A particle on a graph of seven sites and nine bonds with one lead

A particle hops with amplitude −1 along the bonds 1–2, 1–3, 1–4, 1–5, 2–6, 3–6, 4–6, 5–6, 6–7, and along semi-infinite chains: one at site 4. The graph's sites have energies ε, and the chains' sites 0. Is the bottom of the spectrum, E₀, a bound state below the band edge −2?
  (a) ε = (1, 1, 1, 2, 2, 0, 1)
  (b) ε = (2, 1, 2, 1, 1, 0, 0)
  (c) ε = (0, 3, 1, 2, 1, 2, 0)
  (d) ε = (1, 0, 0, 1, 2, 1, 2)

Bounds are rounded outwards (lower ones down, upper ones up). Percentages come from the rounded numbers as printed.

(a) No hopping is positive, so for any positive ψ, H minus the ratios Hψ/ψ is a sum of squares. The least ratio is therefore a lower bound, even if ψ is not normalizable. Let ψ change by a factor x with each step out along a chain, where the ratio is then −x − 1/x. With x = 2/3 and ψ = (13, 11, 11, 10, 9, 22, 7), Hψ on the graph is
  13 − 11 − 11 − 10 − 9 = −28, 11 − 13 − 22 = −24, 11 − 13 − 22 = −24, 20 − 13 − 22 − 20/3 = −65/3, 18 − 13 − 22 = −17, −11 − 11 − 10 − 9 − 7 = −48, 7 − 22 = −15
The least ratio is −24/11 there and −13/6 outside, so E₀ ≥ −24/11 ≥ −2.1819.

For an upper bound, take x = 2/3 and ψ = (5, 4, 4, 4, 3, 8, 3). A chain at site i has the amplitudes ψᵢx, ψᵢx², …, which add ψᵢ²x²/(1 − x²) to the squared norm and −2ψᵢ²x/(1 − x²) to the energy. Over the chains Σψᵢ² = 16, so ⟨H⟩ = [−2(20 + 20 + 20 + 15 + 32 + 32 + 32 + 24 + 24) + 25 + 16 + 16 + 32 + 18 + 9 − 16·(12/5)]/[155 + 16·(4/5)] = −1802/839 ≤ −2.1477. As that is below −2, the particle binds.

Hence −2.1819 ≤ E₀ ≤ −2.1477, a gap of 23% of the trial state's binding energy (2.1477 − 2 = 0.1477). Numerically (uncertified) E₀ ≈ −2.1556, so the lower bound has 77% of the slack.

(b) With x = 5/8 and ψ = (13, 13, 10, 16, 13, 29, 13), Hψ is
  26 − 13 − 10 − 16 − 13 = −26, 13 − 13 − 29 = −29, 20 − 13 − 29 = −22, 16 − 13 − 29 − 10 = −36, 13 − 13 − 29 = −29, −13 − 10 − 16 − 13 − 13 = −65, −29
The least ratio is −9/4 there and −89/40 outside, so E₀ ≥ −9/4 = −2.25.

For an upper bound, take x = 2/3 and ψ = (4, 4, 3, 5, 4, 9, 4). Over the chains Σψᵢ² = 25, so ⟨H⟩ = [−2(16 + 12 + 20 + 16 + 36 + 27 + 45 + 36 + 36) + 32 + 16 + 18 + 25 + 16 − 25·(12/5)]/[179 + 25·(4/5)] = −441/199 ≤ −2.2160. As that is below −2, the particle binds.

Hence −2.25 ≤ E₀ ≤ −2.2160, a gap of 16% of the trial state's binding energy (2.216 − 2 = 0.216). Numerically E₀ ≈ −2.2176, so the lower bound has 95% of the slack.

(c) With x = 1 and ψ = (9, 3, 5, 5, 5, 6, 3), Hψ is
  −3 − 5 − 5 − 5 = −18, 9 − 9 − 6 = −6, 5 − 9 − 6 = −10, 10 − 9 − 6 − 5 = −10, 5 − 9 − 6 = −10, 12 − 3 − 5 − 5 − 5 − 3 = −9, −6
The least ratio is −2 there and −2 outside, so E₀ ≥ −2. So nothing binds below the band. Long waves on a chain approach −2, so E₀ = −2.

(d) With x = 2/3 and ψ = (22, 21, 21, 18, 11, 24, 6), Hψ is
  22 − 21 − 21 − 18 − 11 = −49, −22 − 24 = −46, −22 − 24 = −46, 18 − 22 − 24 − 12 = −40, 22 − 22 − 24 = −24, 24 − 21 − 21 − 18 − 11 − 6 = −53, 12 − 24 = −12
The least ratio is −49/22 there and −13/6 outside, so E₀ ≥ −49/22 ≥ −2.2273.

For an upper bound, take x = 2/3 and ψ = (8, 8, 8, 7, 4, 9, 2). Over the chains Σψᵢ² = 49, so ⟨H⟩ = [−2(64 + 64 + 56 + 32 + 72 + 72 + 63 + 36 + 18) + 64 + 49 + 32 + 81 + 8 − 49·(12/5)]/[342 + 49·(4/5)] = −2094/953 ≤ −2.1972. As that is below −2, the particle binds.

Hence −2.2273 ≤ E₀ ≤ −2.1972, a gap of 15% of the trial state's binding energy (2.1972 − 2 = 0.1972). Numerically E₀ ≈ −2.1999, so the lower bound has 91% of the slack.